Critical couplings of the tail 1/r³ − 1/r⁵ outside a hard core, from Birman–Schwinger traces

In the continuum in three dimensions, H = −∇² − g v(r) (ħ = 1, mass ½), with v(r) = 1/r³ − 1/r⁵ outside a hard core at r = 1, where the wavefunction vanishes. Bound states with ℓ = 3 appear at couplings g₁ < g₂ < …. Bound the first two from the sums Tₙ = Σⱼ gⱼ⁻ⁿ, then repeat for ℓ = 4 and for ℓ = 5.

Bounds are rounded outwards (lower ones down, upper ones up). Percentages come from the printed numbers.

At zero energy the decaying radial function is f/r⁴, with f″ − 6f′/r = −g v f and f(∞) = 1. It fits the core when the Jost function D(g) = f(1) vanishes. In f = Σ(−g)ⁿfₙ, with f₀ = 1, the step from v fₙ to fₙ₊₁ turns r^(−p) into r^(2−p)/((p − 2)(p + 5)). With D = Σ(−g)ⁿdₙ:

v f₀ = 1/r³ − 1/r⁵
f₁ = 1/(8r) − 1/(30r³)
d₁ = 1/8 − 1/30 = 11/120 ≈ 0.09166667
v f₁ = 1/(8r⁴) − 19/(120r⁶) + 1/(30r⁸)
f₂ = 1/(144r²) − 19/(5280r⁴) + 1/(2340r⁶)
d₂ = 1/144 − 19/5280 + 1/2340 = 259/68640 ≈ 0.003773310
v f₂ = 1/(144r⁵) − 167/(15840r⁷) + 829/(205920r⁹) − 1/(2340r¹¹)
f₃ = 1/(4320r³) − 167/(950400r⁵) + 829/(20180160r⁷) − 1/(336960r⁹)
d₃ = 1/4320 − 167/950400 + 829/20180160 − 1/336960 = 170503/1816214400 ≈ 0.00009387823
d₄ ≈ 1.601010×10⁻⁶, d₅ ≈ 2.010265×10⁻⁸, d₆ ≈ 1.947530×10⁻¹⁰

Decimals are shown rounded, and later steps use unrounded values. D is the determinant Π(1 − g/gⱼ) of a positive kernel, so T₁ = d₁, T₂ = d₁T₁ − 2d₂, and so on by Newton's identities:

T₂ = 121/14400 − 259/34320 = 1763/2059200 ≈ 0.0008561577
T₃ = 1763/22464000 − 259/748800 + 170503/605404800 = 6381/448448000 ≈ 0.00001422907
T₄ ≈ 1.30433183×10⁻⁶ − 3.23054855×10⁻⁶ + 8.60550476×10⁻⁶ − 6.40403934×10⁻⁶ ≈ 2.752487×10⁻⁷
T₅ ≈ 5.669019×10⁻⁹, T₆ ≈ 1.203700×10⁻¹⁰

Positivity means Tₙ^(−1/n) < g₁ < Tₙ₋₁/Tₙ. By Bonferroni's inequalities, the first zero of D cut off at order n is a lower bound for odd n and an upper one for even n. A validated node count gives 45.384 < g₁ < 45.385, and brackets give each printed bound's relative error, from the middle of that interval.

n | Tₙ^(−1/n) | Tₙ₋₁/Tₙ | zero at order n
1 | 10.9 (76%) | none | 10.9 (76%)
2 | 34.1 (25%) | 107.1 (136%) | none
3 | 41.2 (9.2%) | 60.2 (33%) | 18.5 (59%)
4 | 43.6 (3.9%) | 51.7 (14%) | none
5 | 44.59 (1.8%) | 48.6 (7.1%) | 26.5 (42%)
6 | 45.00 (0.85%) | 47.1 (3.8%) | none

Four traces also define a 2×2 Ritz problem, (T₁ − gT₂)(T₃ − gT₄) = (T₂ − gT₃)², or g² − 393.1576g + 17213.92 = 0. Its roots G₁ ≈ 50.1913 and G₂ ≈ 342.97 give g₁ ≤ 50.2, 1.3 times closer than T₃/T₄, and g₂ ≤ 343. Taking G₂⁻⁴ ≈ 7.23×10⁻¹¹ out of T₄ raises that trace's bound from 43.6584 to g₁ ≥ 43.6613, which removes 0.17% of its error. Taking G₁⁻³ ≈ 7.9089×10⁻⁶ out of T₃ gives g₂ ≥ 54.0, which is 29% below the node count's g₂ ≈ 75.620.

For ℓ = 4, the divisor is (p − 2)(p + 7):
v f₀ = 1/r³ − 1/r⁵
f₁ = 1/(10r) − 1/(36r³)
d₁ = 1/10 − 1/36 = 13/180 ≈ 0.07222222
v f₁ = 1/(10r⁴) − 23/(180r⁶) + 1/(36r⁸)
f₂ = 1/(220r²) − 23/(9360r⁴) + 1/(3240r⁶)
d₂ = 1/220 − 23/9360 + 1/3240 = 2221/926640 ≈ 0.002396832
v f₂ = 1/(220r⁵) − 721/(102960r⁷) + 233/(84240r⁹) − 1/(3240r¹¹)
f₃ = 1/(7920r³) − 103/(1029600r⁵) + 233/(9434880r⁷) − 1/(524880r⁹)
d₃ = 1/7920 − 103/1029600 + 233/9434880 − 1/524880 ≈ 0.00004901418
d₄ ≈ 6.983878×10⁻⁷
T₂ = 169/32400 − 2221/463320 = 1957/4633200 ≈ 0.0004223863
T₃ = 1957/64152000 − 2221/12830400 + 2060183/14010796800 ≈ 4.443702×10⁻⁶
T₄ ≈ 3.209340×10⁻⁷ − 1.012389×10⁻⁶ + 3.539913×10⁻⁶ − 2.793551×10⁻⁶ ≈ 5.490700×10⁻⁸
Then g² − 606.1704g + 41365.48 = 0, so 65.3 ≤ g₁ ≤ 78.4 and, from T₄, 77 ≤ g₂ ≤ 528.

For ℓ = 5, the divisor is (p − 2)(p + 9):
v f₀ = 1/r³ − 1/r⁵
f₁ = 1/(12r) − 1/(42r³)
d₁ = 1/12 − 1/42 = 5/84 ≈ 0.05952381
v f₁ = 1/(12r⁴) − 3/(28r⁶) + 1/(42r⁸)
f₂ = 1/(312r²) − 1/(560r⁴) + 1/(4284r⁶)
d₂ = 1/312 − 1/560 + 1/4284 = 263/159120 ≈ 0.001652841
v f₂ = 1/(312r⁵) − 109/(21840r⁷) + 173/(85680r⁹) − 1/(4284r¹¹)
f₃ = 1/(13104r³) − 109/(1747200r⁵) + 173/(10795680r⁷) − 1/(771120r⁹)
d₃ = 1/13104 − 109/1747200 + 173/10795680 − 1/771120 = 53621/1871251200 ≈ 0.00002865516
d₄ ≈ 3.501633×10⁻⁷
T₂ = 25/7056 − 263/79560 = 617/2598960 ≈ 0.0002374027
T₃ = 617/43662528 − 263/2673216 + 53621/623750400 = 22441/13098758400 ≈ 1.713216×10⁻⁶
T₄ ≈ 1.0197713×10⁻⁷ − 3.9238875×10⁻⁷ + 1.70566421×10⁻⁶ − 1.40065322×10⁻⁶ ≈ 1.459937×10⁻⁸
Then g² − 870.8928g + 85936.90 = 0, so 90.9 ≤ g₁ ≤ 113.5 and, from T₄, 103 ≤ g₂ ≤ 758.

In these two cases node counts give g₁ ≈ 69.130 and 98.048, and g₂ ≈ 105.72 and 140.93, so g₂/g₁ goes from 1.67 to 1.53 and 1.44. Bargmann's 1/T₁ now falls short of g₁ by 80% and 83%, and T₂^(−1/2) by 30% and 34%. These intervals don't order the second ℓ = 3 level and the first ℓ = 5 level, which the node count puts at g ≈ 75.620 and 98.048.